Proving Temple's hypothesis for ¹A₁, ³A₁ and ³B₂ in LiH₂³⁺ (isosceles triangle with apex angle 75°, R = 1.25 bohr)

Two electrons move in the continuum around fixed nuclei: H(1) and H(2) are each a distance R from Li, at an angle of 75°, where R = 1.25. In atomic units Ĥ = h₁ + h₂ + 1/r₁₂, with h = −∇²/2 − 1/r_H(1) − 3/r_Li − 1/r_H(2). Energies omit the nuclear repulsion, 2·3/1.25 + 1/1.522 ≈ 5.457. The point group is C2v, with H(1) at (0, 0.76, −0.60), Li at (0, 0, 0.40) and H(2) at (0, −0.76, −0.60). In each of the sectors ¹A₁ (totally symmetric), ³A₁ and ³B₂ (transforming like y), the levels are E₀ ≤ E₁ ≤ …, with each multiplet counted once. How much repulsion must a bound on E₁ keep for Temple's inequality to bound E₀?

Bounds are rounded outwards (lower ones and ρ down, upper ones up). Gaps and widths come from the printed numbers, and the gaps are rounded up.

For a normalized ψ of K symmetrized correlated Gaussians, λ = ⟨Ĥ⟩ is an upper bound and r = (Ĥ − λ)ψ is the residual. If λ < ρ ≤ E₁, then (Ĥ − E₀)(Ĥ − ρ) ≥ 0, which gives Temple's E₀ ≥ λ − ‖r‖²/(ρ − λ). Even with half its kinetic energy, h is certified to stay above −11.1. So with T the electrons' kinetic energy and any s > 0, Ĥ + c ≥ (T + s)/2 for c = 22.2 + s/2. Dividing the product by Ĥ + c discounts the residual's short wavelengths, and gives the weighted bound E₀ ≥ λ − μ(ρ + c)/(ρ − λ) for a certified μ ≥ 2⟨r|(T + s)⁻¹|r⟩. Both norms are rounded up far enough to cover the rounding of λ.

The states of h below −0.59 are counted by the eigenvalues above 1 of its Birman–Schwinger kernel. Expanding that in 1950 Sturmians, with a bound on the rest, shows that eigenvalue number 31 is at most 0.941, so there are only 30: 13×a₁ + 7×b₂ + 7×b₁ + 3×a₂. Gaussian orbitals |i⟩ approximate those, and 4×b₂ + 3×b₁ + 7×a₁ + a₂ more, marked °, allow for correlation. Bounds on their residuals prove h ≥ Σ eᵢ|i⟩⟨i| − 0.59(1 − P), where P projects on all 45. These are the main ones used below, with their radius about the centre of charge, their mean inverse distance from each kind of centre (which shows where they sit) and their e:

orbital | √⟨r²⟩ | ⟨1/r_H(1)⟩ | ⟨1/r_Li⟩ | e
1a₁ | 0.673 | 0.83 | 2.97 | −6.129
2a₁ | 1.23 | 1.12 | 1.03 | −3.066
1b₂ | 1.35 | 0.99 | 0.88 | −2.721
3a₁ | 1.9 | 0.51 | 0.87 | −2.067
2b₂ | 2.1 | 0.65 | 0.63 | −1.509
4a₁ | 2.3 | 0.58 | 0.55 | −1.439
5a₁ | 2.5 | 0.51 | 0.52 | −1.332
3b₂ | 3.0 | 0.45 | 0.45 | −1.242
7a₁ | 3.8 | 0.31 | 0.43 | −1.043
4b₂ | 4.3 | 0.34 | 0.33 | −0.824
13a₁ | 6.3 | 0.20 | 0.26 | −0.629
8b₂° | 2.8 | 0.72 | 0.75 | −0.339
16a₁° | 2.9 | 0.79 | 1.04 | −0.222
9b₂° | 2.8 | 1.14 | 0.65 | −0.163
17a₁° | 2.7 | 0.64 | 0.82 | −0.124
19a₁° | 1.2 | 1.50 | 1.32 | 1.459
20a₁° | 1.1 | 0.77 | 3.86 | 3.563

Without repulsion a configuration has its bare energy, the sum of its e. A state with an electron outside P is only known to lie above −6.129 − 0.59 = −6.719, a ceiling on every bound from these orbitals. Bazley's projection restores part of the repulsion: by Cauchy–Schwarz, 1/r₁₂ is at least the operator that is (Q r₁₂ Q)⁻¹ on a set Q of configurations and 0 elsewhere, so that replacement lowers every level. A bound is set either by an eigenvalue of the matrix inside Q or by something left outside. Q starts from the lowest two configurations. Each later step adds the lowest one outside if that holds the bound down, and otherwise the one that gains most at that step. The first few give a certificate: with their bare energies D on a diagonal and a rounded matrix M ≥ Q r₁₂ Q, completing squares in D + M⁻¹ − x leaves as many negative ones as there are eigenvalues below x. That is done with the exact M⁻¹ and shown rounded, without terms under 0.0005, and rounding M and x can leave it a little below the table's row for the same configurations. The conclusions use each table's last row, and not these short certificates. Each table also shows how far below λ the two bounds on E₀ fall with that ρ, rounded up.

¹A₁ has 20·21/2 (a₁⊗a₁) + 11·12/2 (b₂⊗b₂) + 10·11/2 (b₁⊗b₁) + 4·5/2 (a₂⊗a₂) = 341 configurations. With K = 128 (13 s), λ = −10.5563513, ‖r‖² = 0.386, s = 5, c = 24.7 and μ = 4.07×10⁻⁶.

added to Q | its bare energy | ρ set by | ρ | ρ − λ | Temple gap | weighted gap
nothing |  | 1a₁ 2a₁ | −9.195 | 1.3613513 | 0.284 | 0.0000464
(1a₁)² | −6.129 − 6.129 = −12.258 | 1a₁ 2a₁ | −9.195 | 1.3613513 | 0.284 | 0.0000464
1a₁ 2a₁ | −6.129 − 3.066 = −9.195 | Q's matrix | −8.411 | 2.1453513 | 0.180 | 0.0000310
1a₁ 4a₁ | −6.129 − 1.439 = −7.568 | Q's matrix | −8.396 | 2.1603513 | 0.179 | 0.0000308
1a₁ 16a₁° | −6.129 − 0.222 = −6.351 | Q's matrix | −8.388 | 2.1683513 | 0.179 | 0.0000307
1a₁ 19a₁° | −6.129 + 1.459 = −4.670 | Q's matrix | −8.380 | 2.1763513 | 0.178 | 0.0000306
1a₁ 5a₁ | −6.129 − 1.332 = −7.461 | Q's matrix | −8.373 | 2.1833513 | 0.177 | 0.0000305
all 341 |  | Q's matrix | −8.282 | 2.2743513 | 0.170 | 0.0000294

Dropping the repulsion already gives ρ > λ. For the first three, with x = −8.397:

rows of M | rows of M⁻¹, to four decimals | diagonal of D + M⁻¹ − x
0.737  −0.172  −0.029 | 1.4025  0.1888  0.0396 | −2.4585
−0.172  1.338  −0.288 | 0.1888  0.7926  0.0973 | −0.0054
−0.029  −0.288  2.403 | 0.0396  0.0973  0.4283 | 1.2573

The quadratic form is about −2.459(v₁ − 0.077v₂ − 0.016v₃)² + 1.258(v₃ + 0.080v₂)² + 0.0011v₂². Outside Q nothing is below 1a₁ 3a₁ at −8.196, so E₁ ≥ −8.397, against the table's −8.396.

³A₁ has 20·19/2 (a₁⊗a₁) + 11·10/2 (b₂⊗b₂) + 10·9/2 (b₁⊗b₁) + 4·3/2 (a₂⊗a₂) = 296 configurations. With K = 256 (49 s), λ = −8.4392813, ‖r‖² = 0.307, s = 5, c = 24.7 and μ = 3.74×10⁻⁶.

added to Q | its bare energy | ρ set by | ρ | ρ − λ | Temple gap | weighted gap
nothing |  | 1a₁ 3a₁ | −8.196 | 0.2432813 | 1.27 | 0.0002538
1a₁ 2a₁ | −6.129 − 3.066 = −9.195 | 1a₁ 3a₁ | −8.196 | 0.2432813 | 1.27 | 0.0002538
1a₁ 3a₁ | −6.129 − 2.067 = −8.196 | Q's matrix | −7.620 | 0.8192813 | 0.375 | 0.0000780
1a₁ 7a₁ | −6.129 − 1.043 = −7.172 | Q's matrix | −7.606 | 0.8332813 | 0.369 | 0.0000768
1a₁ 13a₁ | −6.129 − 0.629 = −6.758 | Q's matrix | −7.602 | 0.8372813 | 0.367 | 0.0000764
1a₁ 17a₁° | −6.129 − 0.124 = −6.253 | Q's matrix | −7.598 | 0.8412813 | 0.365 | 0.0000761
1a₁ 20a₁° | −6.129 + 3.563 = −2.566 | Q's matrix | −7.595 | 0.8442813 | 0.364 | 0.0000758
all 296 |  | Q's matrix | −7.564 | 0.8752813 | 0.351 | 0.0000733

Dropping the repulsion already gives ρ > λ. For the first three, with x = −7.607:

rows of M | rows of M⁻¹, to four decimals | diagonal of D + M⁻¹ − x
1.474  −0.093  −0.020 | 0.6810  0.0389  0.0093 | −0.9070
−0.093  1.744  −0.476 | 0.0389  0.5981  0.0830 | 0.0091
−0.020  −0.476  3.441 | 0.0093  0.0830  0.3021 | 0.7371

The quadratic form is about −0.907(v₁ − 0.043v₂ − 0.010v₃)² + 0.737(v₃ + 0.113v₂)² + 0.0013v₂². Outside Q nothing is below 1a₁ 4a₁ at −7.568, so E₁ ≥ −7.607, against the table's −7.606.

³B₂ has 20·11 (a₁⊗b₂) + 10·4 (b₁⊗a₂) = 260 configurations. With K = 256 (69 s), λ = −8.0986831, ‖r‖² = 0.235, s = 5, c = 24.7 and μ = 3.25×10⁻⁶.

added to Q | its bare energy | ρ set by | ρ | ρ − λ | Temple gap | weighted gap
nothing |  | 1a₁ 2b₂ | −7.638 | 0.4606831 | 0.511 | 0.0001204
1a₁ 1b₂ | −6.129 − 2.721 = −8.850 | 1a₁ 2b₂ | −7.638 | 0.4606831 | 0.511 | 0.0001204
1a₁ 2b₂ | −6.129 − 1.509 = −7.638 | 1a₁ 3b₂ | −7.371 | 0.7276831 | 0.323 | 0.0000774
1a₁ 3b₂ | −6.129 − 1.242 = −7.371 | Q's matrix | −7.135 | 0.9636831 | 0.244 | 0.0000593
1a₁ 4b₂ | −6.129 − 0.824 = −6.953 | Q's matrix | −7.127 | 0.9716831 | 0.242 | 0.0000588
1a₁ 8b₂° | −6.129 − 0.339 = −6.468 | Q's matrix | −7.120 | 0.9786831 | 0.241 | 0.0000584
1a₁ 9b₂° | −6.129 − 0.163 = −6.292 | Q's matrix | −7.117 | 0.9816831 | 0.240 | 0.0000583
all 260 |  | Q's matrix | −7.100 | 0.9986831 | 0.236 | 0.0000573

Dropping the repulsion already gives ρ > λ. For the first three, with x = −7.136:

rows of M | rows of M⁻¹, to four decimals | diagonal of D + M⁻¹ − x
1.485  −0.121  −0.341 | 0.6951  0.0407  0.0799 | −1.0189
−0.121  2.004  0.031 | 0.0407  0.5015  −0.0006 | −0.0005
−0.341  0.031  2.949 | 0.0799  −0.0006  0.3483 | 0.1133

The quadratic form is about −1.019(v₁ − 0.040v₂ − 0.078v₃)² + 0.120(v₃ + 0.022v₂)² + 0.0010v₂². Outside Q nothing is below 1a₁ 4b₂ at −6.953, so E₁ ≥ −7.136, against the table's −7.135.

Below, E₀ is enclosed by λ and the smallest gap. Separate Ritz calculations bound E₁ from above. The width of E₀'s enclosure is given relative to the ionization energy (the ion's ground energy, from a separate trial function, less this level's upper bound: −6.128 + 10.556 = 4.428 for ¹A₁, −6.128 + 8.439 = 2.311 for ³A₁, −6.128 + 8.098 = 1.970 for ³B₂).

sector | leading configurations of E₀ → E₁ (uncertified) | E₀ | width | E₁ | E₁ − E₀
¹A₁ | (1a₁)² (96%) → 1a₁ 2a₁ (93%) | [−10.5563807, −10.5563513] | 0.00066% | [−8.282, −8.230] | [2.274, 2.327]
³A₁ | 1a₁ 2a₁ (98%) → 1a₁ 3a₁ (95%) | [−8.4393546, −8.4392813] | 0.0032% | [−7.564, −7.556] | [0.875, 0.884]
³B₂ | 1a₁ 1b₂ (98%) → 1a₁ 2b₂ (91%) | [−8.0987404, −8.0986831] | 0.0029% | [−7.1, −7.087] | [0.998, 1.012]

The second Ritz value of ψ's Gaussians, −8.211 in ¹A₁ and −7.063 in ³B₂, is above E₁ and would be a false ρ. The lowest triplet is ³A₁, as the same methods give ³B₂ ≥ −8.0987404, ³B₁ ≥ −7.760 and ³A₂ ≥ −6.998.